Choosing moments to bound the energy of phthalimide in the Hubbard model

The molecule is C₈H₅NO₂, with the SMILES O=C1NC(=O)c2ccccc21. Its 11 heavy atoms, numbered in that order, have one π orbital each, and the 12 bonds are 1–2–3–4–5, 6–7–8–9–10–11, 2–11, 4–6 and 6–11. The Hamiltonian is H = −t Σ hᵢⱼ + Σ εᵢnᵢ + U Σ nᵢ↑nᵢ↓, where hᵢⱼ = Σσ (c†ᵢσ cⱼσ + h.c.) hops along a bond. Here t = 1 and U = 2, so energies are in units of t. The site energy εᵢ is −1 on oxygens 1 and 5, −2.5 on nitrogen 3, and 0 elsewhere.

E₀ is the lowest energy of this finite lattice model with 12 π electrons. Which of 10 families of constraints raise a lower bound on it most?

Bounds are rounded outwards (lower ones down, upper ones up), and in the table of candidates, shares between 1.5% and 2% are rounded down. Unless stated otherwise, gaps and percentages come from the printed numbers.

The Hückel levels are −3.333, −2.064, −1.775, −1.404, −1 (twice), 0.186, 0.787, 1.360, 1.514 and 2.228, so 12 free electrons close a shell below a gap of 1.186, at a total of −21.15. With the interaction, the best determinant found gives E₀ ≤ −14.0705, and a Lanczos vector of spin 0 over 213,444 determinants gives E₀ ≤ −14.7101. Their difference, 0.6396, serves as the correlation energy.

A ground state makes the matrix ⟨A†B⟩ positive semidefinite for A, B in any list of operators, and has ⟨A†(Σnᵢ − 12)⟩ = 0, so the least ⟨H⟩ under these conditions is a lower bound. The first list has 1, cᵢσ, nᵢ, nᵢ↑nᵢ↓, cᵢ↑cᵢ↓, the spins Sᵢ and their adjoints. Averaging over spin rotations and the symmetry (1↔5, 2↔4, 6↔11, 7↔10, 8↔9) leaves 217 unknown moments, and the bound is −18.6245. No state has the optimal moments found. They make atom 2 empty, single and double with probabilities p₀ = 0.000, p₁ = 1.000 and p₂ = 0.000, for which Cauchy–Schwarz limits √(⟨h₁₂⟩² + ⟨h₂₃⟩² + ⟨h₂,₁₁⟩²) to √(8p₁)(√p₀ + √p₂) = 0.00, yet they have √(1.649² + 0.736² + 0.804²) = 1.98.

At atom 2 the equations of motion are
  [c₂↑, H] = −c₁↑ − c₃↑ − c₁₁↑ + 2n₂↓c₂↑,
  [n₂↓c₂↑, H] = 2n₂↓c₂↑ − (n₂↓c₁↑ − S⁻₂c₁↓ + c†₁↓c₂↑c₂↓) − (n₂↓c₃↑ − S⁻₂c₃↓ + c†₃↓c₂↑c₂↓) − (n₂↓c₁₁↑ − S⁻₂c₁₁↓ + c†₁₁↓c₂↑c₂↓).
They suggest some of these 10 candidates, each taken together with adjoints, spin-rotated images and i ↔ j:
- Hubbard operators: nᵢ↓cᵢ↑ on the 11 atoms
- bond hops: c†ᵢσ cⱼσ′ on the 12 bonds
- bond pairs: cᵢσ cⱼσ′ on the 12 bonds
- spin-dressed electrons: Sᶻᵢcⱼ↑ + S⁻ᵢcⱼ↓ on the 12 bonds
- charge-dressed electrons: nᵢcⱼ↑ on the 12 bonds
- electron triples: cᵢ↑cᵢ↓cⱼ↑ on the 12 bonds
- distant charge dressings: nᵢcₖ↑ on the 17 pairs i, k two bonds apart
- distant hops: c†ᵢσ cₖσ′ on the 17 pairs i, k two bonds apart
- three-site density matrices: ρ ⪰ 0 on the 17 connected triples
- stationarity conditions: ⟨[H, A†B]⟩ = 0, true of any eigenstate, for A and B of the form cᵢ↑ or nᵢ↓cᵢ↑

Each round tries every candidate left. The table gives the share of the remaining gap that it closes, and the best is kept. A row ends when its family is kept. We stop after six rounds. Figures for sets whose bounds aren't printed use unrounded values.

candidate | round 1 | round 2 | round 3 | round 4 | round 5 | round 6
Hubbard operators | 92%
bond hops | 78% | 0% | 4% | 1.7% | 0.1% | 0.3%
bond pairs | 40% | 0% | 0% | 1.8% | 1% | 1%
spin-dressed electrons | 0% | 54%
charge-dressed electrons | 54% | 24% | 13% | 15%
electron triples | 0% | 0% | 0% | 0.5% | 0.1% | 0.1%
distant charge dressings | 1.7% | 9% | 9% | 10% | 18%
distant hops | 1% | 0% | 1% | 0% | 0% | 0%
three-site density matrices | 70% | 13% | 15%
stationarity conditions | 0% | 3% | 1.5% | 7% | 6% | 6%

round | added | moments | largest block | seconds for the kept set | E₀ ≥ | gap/correlation energy
1 | Hubbard operators | 302 | 12 | 0.2 | −15.0275 | 50%
2 | spin-dressed electrons | 647 | 24 | 0.8 | −14.8564 | 23%
3 | three-site density matrices | 1138 | 24 | 3.0 | −14.8351 | 20%
4 | charge-dressed electrons | 1584 | 36 | 8.1 | −14.8160 | 17%
5 | distant charge dressings | 2592 | 53 | 25 | −14.7965 | 14%
6 | stationarity conditions | 2653 | 53 | 26 | −14.7911 | 13%

The spin-dressed electrons work together with the Hubbard operators: they raise the bound by under 0.001 in round 1, but by 0.1711 in round 2. Once the Hubbard operators are in, the gain from bond hops falls from 3.047 to under 0.001. Leaving one family out of the final set multiplies its gap by 3.3 (Hubbard operators), 1.78 (spin-dressed electrons), 1.20 (three-site density matrices), 1.29 (charge-dressed electrons), 1.23 (distant charge dressings) and 1.07 (stationarity conditions).

Here are some uncertified moments of the optima found, beside the symmetry-averaged trial state's. Spin correlations are left out where the energy needn't fix them yet.

moment | round 1 | round 2 | round 6 | trial state
⟨n₁⟩ | 1.273 | 1.300 | 1.304 | 1.312
⟨n₂⟩ | 0.885 | 0.872 | 0.864 | 0.858
⟨n₃⟩ | 1.743 | 1.740 | 1.742 | 1.744
⟨n₆⟩ | 1.001 | 0.997 | 0.998 | 0.997
⟨n₇⟩ | 0.981 | 0.976 | 0.977 | 0.976
⟨n₁↑n₁↓⟩ | 0.311 | 0.343 | 0.351 | 0.362
⟨n₂↑n₂↓⟩ | 0.128 | 0.130 | 0.129 | 0.128
⟨n₃↑n₃↓⟩ | 0.751 | 0.749 | 0.751 | 0.754
⟨n₆↑n₆↓⟩ | 0.160 | 0.179 | 0.180 | 0.193
⟨n₇↑n₇↓⟩ | 0.142 | 0.155 | 0.159 | 0.170
⟨h₁₂⟩ | 1.467 | 1.483 | 1.503 | 1.515
⟨h₂₃⟩ | 0.778 | 0.779 | 0.776 | 0.773
⟨h₂,₁₁⟩ | 0.814 | 0.791 | 0.759 | 0.748
⟨h₆₇⟩ | 1.146 | 1.167 | 1.173 | 1.189
⟨h₆,₁₁⟩ | 1.045 | 1.076 | 1.089 | 1.109
⟨S₁·S₂⟩ | – | −0.325 | −0.328 | −0.329
⟨S₂·S₃⟩ | – | −0.064 | −0.062 | −0.064
⟨S₂·S₁₁⟩ | – | −0.113 | −0.083 | −0.074
⟨S₆·S₇⟩ | – | −0.231 | −0.219 | −0.207

The mean occupations per one-electron orbital, each rounded on its own, are:

level | round 1 | round 2 | round 6 | trial state
−3.333 | 1.989 | 1.981 | 1.981 | 1.980
−2.064 | 1.971 | 1.974 | 1.968 | 1.966
−1.775 | 1.921 | 1.918 | 1.918 | 1.920
−1.404 | 1.902 | 1.943 | 1.943 | 1.948
−1.000 | 1.829 | 1.871 | 1.887 | 1.917
0.186 | 0.315 | 0.212 | 0.181 | 0.144
0.787 | 0.122 | 0.095 | 0.091 | 0.075
1.360 | 0.055 | 0.055 | 0.058 | 0.052
1.514 | 0.044 | 0.047 | 0.052 | 0.048
2.228 | 0.023 | 0.032 | 0.035 | 0.034

With the multipliers checked in interval arithmetic, the families kept give −14.7911 ≤ E₀ ≤ −14.7101.